A waveguide of width 5 with two bulges

x | 0 | 3 | 7 | 13 | 14 | 17 | 18 | 20 | 21
ceiling | 5 | 4 | 7 | 4 | 3 | 4 | 3 | 6 | 5
floor | 0 | 0 | 0 | 0 | 0 | 0 | 0 | 0 | 0

Two hard walls run straight between these heights, and level beyond them. Bound the eigenvalues λₙ of −∇² below the continuum.

Bounds are rounded outwards (lower ones down, upper ones up). Gaps and percentages come from the printed numbers.

The continuum's edge is π²/25 = 0.3947842. A cross-section of width w costs at least V = π²/w², so the lowest level of −f″ + Vf is a lower bound. Trial states f(x) times the local transverse ground state instead see W = V + (π²(a² + ab + b²)/3 + (a − b)²/4)/w², where a and b are the floor's and ceiling's slopes. So every level of −f″ + Wf is an upper bound (Born–Huang).

x | w | a, b | Ww²
0 to 3 | 5 to 4 | 0, −1/3 | 28π²/27 + 1/36 = 10.26
3 to 7 | 4 to 7 | 0, 3/4 | 19π²/16 + 9/64 = 11.86
7 to 13 | 7 to 4 | 0, −1/2 | 13π²/12 + 1/16 = 10.75
13 to 14 | 4 to 3 | 0, −1 | 4π²/3 + 1/4 = 13.41
14 to 17 | 3 to 4 | 0, 1/3 | 28π²/27 + 1/36 = 10.26
17 to 18 | 4 to 3 | 0, −1 | 4π²/3 + 1/4 = 13.41
18 to 20 | 3 to 6 | 0, 3/2 | 7π²/4 + 9/16 = 17.83
20 to 21 | 6 to 5 | 0, −1 | 4π²/3 + 1/4 = 13.41

At the energy edge − κ², the solution that decays on the left starts with f′/f = κ. By Sturm, a level lies lower exactly if f has a node or ends with f′/f < −κ. In unit steps, integrate with each step's least V at κ = 0.28, and with its largest W at κ = 0. The integration carries unrounded values.

to x | w there | least V | f′/f | largest W | f′/f
1 | 14/3 | 0.395 | 0.280 | 0.471 | 0.075
2 | 13/3 | 0.453 | 0.324 | 0.547 | 0.205
3 | 4 | 0.526 | 0.399 | 0.641 | 0.364
4 | 19/4 | 0.437 | 0.372 | 0.741 | 0.509
5 | 11/2 | 0.326 | 0.279 | 0.526 | 0.426
6 | 25/4 | 0.253 | 0.166 | 0.392 | 0.297
7 | 7 | 0.201 | 0.040 | 0.304 | 0.155
8 | 13/2 | 0.201 | −0.077 | 0.255 | 0.007
9 | 6 | 0.234 | −0.176 | 0.299 | −0.092
10 | 11/2 | 0.274 | −0.266 | 0.356 | −0.145
11 | 5 | 0.326 | −0.348 | 0.430 | −0.128
12 | 9/2 | 0.395 | −0.411 | 0.531 | 0.003
13 | 4 | 0.487 | −0.408 | 0.672 | 0.256
14 | 3 | 0.617 | −0.213 | 1.490 | 0.901
15 | 10/3 | 0.888 | 0.329 | 1.140 | 0.870
16 | 11/3 | 0.734 | 0.540 | 0.924 | 0.758
17 | 4 | 0.617 | 0.546 | 0.763 | 0.648
18 | 3 | 0.617 | 0.547 | 1.490 | 0.988
19 | 9/2 | 0.487 | 0.467 | 1.982 | 1.235
20 | 6 | 0.274 | 0.288 | 0.881 | 0.801
21 | 5 | 0.274 | 0.190 | 0.536 | 0.530

The first ends above −0.28 with no node, so no level is below 0.3163. The second fails to show binding. These and finer steps give these levels, where with V only the first is a bound:

step | levels with V | with W
1 | 0.3179 | unbound
1/4 | 0.3376 | 0.39064
1/32 | 0.3440 | 0.3833

Cutting off a lead 1.5 widths down with a Robin wall of coefficient κ leaves a tail that costs at least its threshold minus κ². So λₙ is at least the smaller of that and the cut region's n-th level, which finite elements bound by Lehmann–Goerisch. The same functions, with tails that decay at the rate κ, give upper bounds. Binding is the edge minus the upper bound.

n | κ | lower | upper | binding/edge | gap/binding
1 | 0.1578 | 0.369864 | 0.369867 | 6.31% | 0.012%

Neumann cuts at x = 0 and 21 leave level 2 at or above 0.5476, so exactly one level lies below the edge. Of the binding energy of λ₁, in steps of 1/32, V gives 204%, and W gives 46%.